Closed-form bounds for a C₂₁H₁₅ radical with four hexagons in the Hubbard model

The molecule is C₂₁H₁₅, with the SMILES [CH2]c1ccc(-c2c3ccccc3cc3ccccc23)cc1. Its 21 carbons, numbered in that order, have one π orbital each, and the 24 bonds are 1–2–…–19, 20–21, 2–21, 5–20, 6–19, 7–12 and 14–19. The Hamiltonian is H = −t Σ hᵢⱼ + U Σ nᵢ↑nᵢ↓, where hᵢⱼ = Σσ (c†ᵢσ cⱼσ + h.c.) hops along a bond. Here t = 1 and U = 1, so energies are in units of t.

We bracket E₀, the lowest energy of this finite lattice model with 21 π electrons, from the bond graph and its spectrum. Working figures are rounded, while bounds come from interval arithmetic.

Bounds are rounded outwards (lower ones down, upper ones up), and working figures to the nearest. Gaps and percentages come from the printed bounds, and a percentage after “at least” is rounded down.

The graph is bipartite, with the 11 atoms 1, 3, 5, 7, 9, 11, 13, 15, 17, 19 and 21 on one sublattice and 10 on the other, so by Lieb's theorem the ground state has spin 1/2. Its adjacency matrix A has one zero eigenvalue, and the others are ±x, where y = x² solves y¹⁰ − 24y⁹ + 242y⁸ − … + 152 = 0. So x = 2.5061, 2.1323, 2, 1.6330, 1.4142, 1.1473, 1 (three times) and 0.4354. Dropping the repulsion gives E₀ ≥ −2Σx ≥ −28.537.

Langer and Mattis's bound splits H − 5.25 by spin, into two copies of Tσ + 0.25Σsᵢ(nᵢσ − ½), where Tσ is one spin's hopping and sᵢ = 2nᵢ,−σ − 1 = ±1 is conserved. With s the diagonal matrix of those signs, each is at least −½tr√(A² + 0.0625 − 0.25(As + sA)). Changing sign on one sublattice reverses only the last term, so by concavity it can be dropped:
E₀ ≥ 5.25 − tr√(A² + 0.0625) ≈ 5.25 − 2(2.5185 + 2.1469 + 2.0156 + 1.6520 + 1.4361 + 1.1742 + 3×1.0308 + 0.5021) − 0.25 = −24.0756, and the certified bound is E₀ ≥ −24.076.

Counting closed walks avoids the eigenvalues. From tr A² = 48, Jensen's inequality gives E₀ ≥ 5.25 − 21√(16/7 + 0.0625) ≥ −26.931. The graph has 24 bonds, 34 two-bond paths, 48 three-bond paths, seven three-armed stars and four 6-cycles, so tr A⁴ = 2×24 + 4×34 = 184 and tr A⁶ = 2×24 + 12×34 + 6×48 + 12×7 + 12×4 = 876. The Gauss rule with these moments of y = x² has nodes at the roots of 390y² − 2391y + 2048, 1.0294 and 5.1014, with weights 14.5209 and 6.4791. It can only overestimate √(y + 0.0625), whose fourth derivative is negative, so E₀ ≥ −24.647, which recovers 80% of the 2.855 that Jensen lost.

For upper bounds, let the two spins fill the negative levels of −A with opposite staggered potentials ±Δ. At Δ = 0.05, with ω = √(x² + Δ²), each eigenvalue ±x contributes −x²/ω to the hopping energy and Δ/ω to the total staggered moment.

x | eigenvalues | ω | x²/ω | Δ/ω
2.5061 | 2 | 2.5066 | 2.5056 | 0.0199
2.1323 | 2 | 2.1329 | 2.1317 | 0.0234
2.0000 | 2 | 2.0006 | 1.9994 | 0.0250
1.6330 | 2 | 1.6338 | 1.6322 | 0.0306
1.4142 | 2 | 1.4151 | 1.4133 | 0.0353
1.1473 | 2 | 1.1484 | 1.1462 | 0.0435
1.0000 | 6 | 1.0012 | 0.9988 | 0.0499
0.4354 | 2 | 0.4383 | 0.4325 | 0.1141
0.0000 | 1 | 0.0500 | 0.0000 | 1.0000

The hopping energy is −28.5146, and the moment per atom is m = 0.08967. Each atom's double occupancy is (1 − mᵢ²)/4, and uneven moments only lower the total, so this spin-density wave's repulsion is at most 5.25(1 − m²) ≈ 5.2078, and E₀ ≤ −23.306. A self-consistent unrestricted determinant reaches −23.365, with |n↑ − n↓| = 0.59 (1), 0.14 (3, 21), 0.12 (5), 0.11 (13), 0.06 (2), 0.04 (4, 20), 0.03 (6, 7, 9, 11, 15, 17, 19), 0.02 (8, 18) and 0.01 (10, 12, 14, 16) on the atoms in brackets.

A product of singlets puts the six-electron ground state on the hexagons {2, 3, 4, 5, 20, 21}, {7, 8, 9, 10, 11, 12} and {14, 15, 16, 17, 18, 19} (at most −6.6011 each), and leaves one electron on each of atoms 1, 6 and 13. The other six bonds average to zero, so E₀ ≤ −19.803.

With the unrestricted determinant, −24.076 ≤ E₀ ≤ −23.365, a gap of 3.0% of that state's binding energy from separate atoms. A matrix-product state of bond dimension 200 reaches −23.680, so at least 44% of that gap is on the upper side. The ground state is also a trial state at any other U′, with energy E₀ + (U′ − 1)D, where D = Σ⟨nᵢ↑nᵢ↓⟩. Langer and Mattis's bound is −28.537 at U′ = 0 and −20.568 at U′ = 2, so (−20.568 + 23.680)/1 ≤ D ≤ (−23.680 + 28.537)/1. The mean double occupancy D/21 therefore lies between 0.148 and 0.232.